20 strictly correlated electrons in a dome-shaped dot

In the continuous plane, 20 electrons have a density ρ ∝ (1 − r²/4)^(3/2) for r < 2. Pairs at distance d repel with w = 1/d. V is the least mean repulsion of any plan, a joint distribution of the 20 positions with density ρ.

Bounds on V and on integrals are rounded outwards (lower ones down, upper ones up), and percentages come from the printed numbers unless stated otherwise. The tangent's constant term is rounded down.

For a closed-form bound, project each position stereographically to a unit vector X in three dimensions, with r = 0.82 on the equator. Then 1/d = cc′/|X − X′| for c² = 1.64/(0.6724 + r²). By its tangent in |X − X′|² near 1.45², 1/|X − X′| is at least 0.7064 + 0.328 X·X′. The pair sums are squares of Σc and ΣcX less self-terms, and a mean square is at least the squared mean. With ∫ρc ≥ 20.65, ∫ρc² ≤ 22.52 and |∫ρcX| ≥ 0.51, this gives V ≥ ½[0.7064(20.65² − 22.52) + 0.328(0.51² − 22.52)] ≥ 139.

Upper bounds. The mean number N(r) within r is 1, 2, … at r = 0.285, 0.406, 0.502, 0.584, 0.659, 0.729, 0.796, 0.860, 0.922, 0.984, 1.05, 1.11, 1.17, 1.24, 1.30, 1.38, 1.46, 1.55, 1.67. Cut ρ into 2000 thin annuli of equal weight, deal them into 100 equally likely configurations, optimize each one's angles and rotate it at random. Placing electrons at N(r) = t, 1 + t, 2 + t, … for 0 < t < 1 gives V ≤ 165.442, the zigzag t, 2 − t, 2 + t, 4 − t, 4 + t, … gives 165.245, and annealing the deal gives 165.119 (12 s).

Lower bounds. Suppose w ≥ g = u(r) + u(r′) + Σ_{l≤L} K_l(r, r′) cos lθ at all radii and mutual angles θ, where each kernel K_l is positive semidefinite. Summed over all pairs and self-pairs, its term is a sum of squared multipole moments, which average at least those of ρ (zero for l > 0). So V ≥ 19∫ρu + ½∬ρρK₀ − ½Σ∫ρK_l(r, r). A semidefinite program finds g in 20 radial splines, and interval arithmetic checks it everywhere, lowering it slightly where needed. Gaps to the best plan are relative to its repulsion:
L | unknowns | V ≥ | gap | time | g at r = r′ = 0.98
0 | 210 | 108.191 | 34% | 4 s | 0.510
1 | 420 | 140.365 | 15% | 6 s | 0.720 + 0.316 cos θ
2 | 630 | 153.470 | 7.1% | 6 s | 0.845 + 0.505 cos θ + 0.170 cos 2θ
3 | 840 | 159.581 | 3.4% | 6 s | 0.931 + 0.637 cos θ + 0.276 cos 2θ + 0.102 cos 3θ
4 | 1050 | 162.551 | 1.6% | 8 s | 0.993 + 0.732 cos θ + 0.357 cos 2θ + 0.167 cos 3θ + 0.059 cos 4θ
6 | 1470 | 164.635 | 0.29% | 13 s | 1.068 + 0.858 cos θ + 0.460 cos 2θ + 0.252 cos 3θ + 0.130 cos 4θ + 0.059 cos 5θ + 0.021 cos 6θ
8 | 1890 | 164.986 | 0.081% | 16 s | 1.099 + 0.911 cos θ + 0.507 cos 2θ + 0.291 cos 3θ + 0.163 cos 4θ + 0.086 cos 5θ + 0.041 cos 6θ + 0.016 cos 7θ + 0.004 cos 8θ
12 | 2730 | 164.995 | 0.075% | 29 s | 1.102 + 0.915 cos θ + 0.510 cos 2θ + 0.295 cos 3θ + 0.167 cos 4θ + 0.089 cos 5θ + 0.043 cos 6θ + 0.018 cos 7θ + 0.006 cos 8θ + 0.001 cos 9θ
Terms of g under 0.0005 in size are left out.

So 164.995 ≤ V ≤ 165.119. What follows is uncertified. In the best plan, multipole fluctuations account for 2% of the unrounded gap (l = 0), 4% (l = 1), 6% (l = 2), 4% (l = 3), 5% (l = 4), 2% (l = 5), 2% (l = 6) and 2% (l = 8). The rest is any other l, w − g on the plan's pairs, and discretization.

The bound's derivative approximates the Kantorovich potential v = δV/δρ; a trap −v would balance the repulsion. The last three columns are averages over the best plan, for an electron at r and for the count within r:
r | N(r) | ρ | v − v(1.8) | r² × outward force | distance to nearest neighbour | count's variance
0.13 | 0.21 | 4.0 | 12.3 | 0.03 | 0.52 | 0.2
0.22 | 0.60 | 3.9 | 12.2 | 0.13 | 0.53 | 0.2
0.47 | 2.65 | 3.7 | 11.1 | 1.21 | 0.54 | 0.4
0.64 | 4.73 | 3.4 | 10.0 | 2.97 | 0.56 | 0.6
0.79 | 6.91 | 3.1 | 8.83 | 5.28 | 0.54 | 0.4
0.92 | 8.96 | 2.8 | 7.68 | 7.79 | 0.58 | 0.9
1 | 10.26 | 2.6 | 6.92 | 9.66 | 0.58 | 0.3
1.2 | 13.45 | 2.0 | 4.95 | 14.25 | 0.63 | 0.5
1.3 | 14.93 | 1.7 | 3.98 | 16.11 | 0.64 | 0.6
1.5 | 17.47 | 1.2 | 2.19 | 18.65 | 0.71 | 0.4
1.7 | 19.19 | 0.58 | 0.673 | 19.92 | 0.82 | 0.5
1.8 | 19.69 | 0.33 | 0 | 20.15 | 0.87 | 0.2

How closely the rounded series for g follow w at r = r′ = 0.98 (rounded and not yet lowered, they can slightly exceed it):
θ | w | L = 1 | L = 2 | L = 4 | L = 12
15° | 3.909 | 1.025 | 1.480 | 2.157 | 2.734
30° | 1.971 | 0.994 | 1.367 | 1.776 | 1.927
45° | 1.333 | 0.943 | 1.202 | 1.334 | 1.330
60° | 1.020 | 0.878 | 1.013 | 0.984 | 1.019
75° | 0.838 | 0.802 | 0.828 | 0.785 | 0.838
90° | 0.722 | 0.720 | 0.675 | 0.695 | 0.722
105° | 0.643 | 0.638 | 0.567 | 0.642 | 0.643
120° | 0.589 | 0.562 | 0.508 | 0.586 | 0.589
150° | 0.528 | 0.446 | 0.493 | 0.508 | 0.528
180° | 0.510 | 0.404 | 0.510 | 0.510 | 0.510

Each program's dual is a relaxed pair distribution. In any plan 20 + 2⟨Σ_{i<j} cos lθ⟩ is a mean square, but these distributions need to keep it nonnegative only for l ≤ L:
l | L = 1 | L = 2 | L = 4 | L = 12 | plan
1 | 0.1 | 0.2 | 0.1 | 0.1 | 0.1
2 | −352 | 0.3 | 1.0 | 0.3 | 0.2
3 | 76 | −337 | 0.8 | 4 | 3
4 | 375 | 91 | 3 | 2.5 | 2.5
5 | −69 | 50 | −286 | 0.8 | 0.9
6 | −308 | 334 | 107 | 16 | 20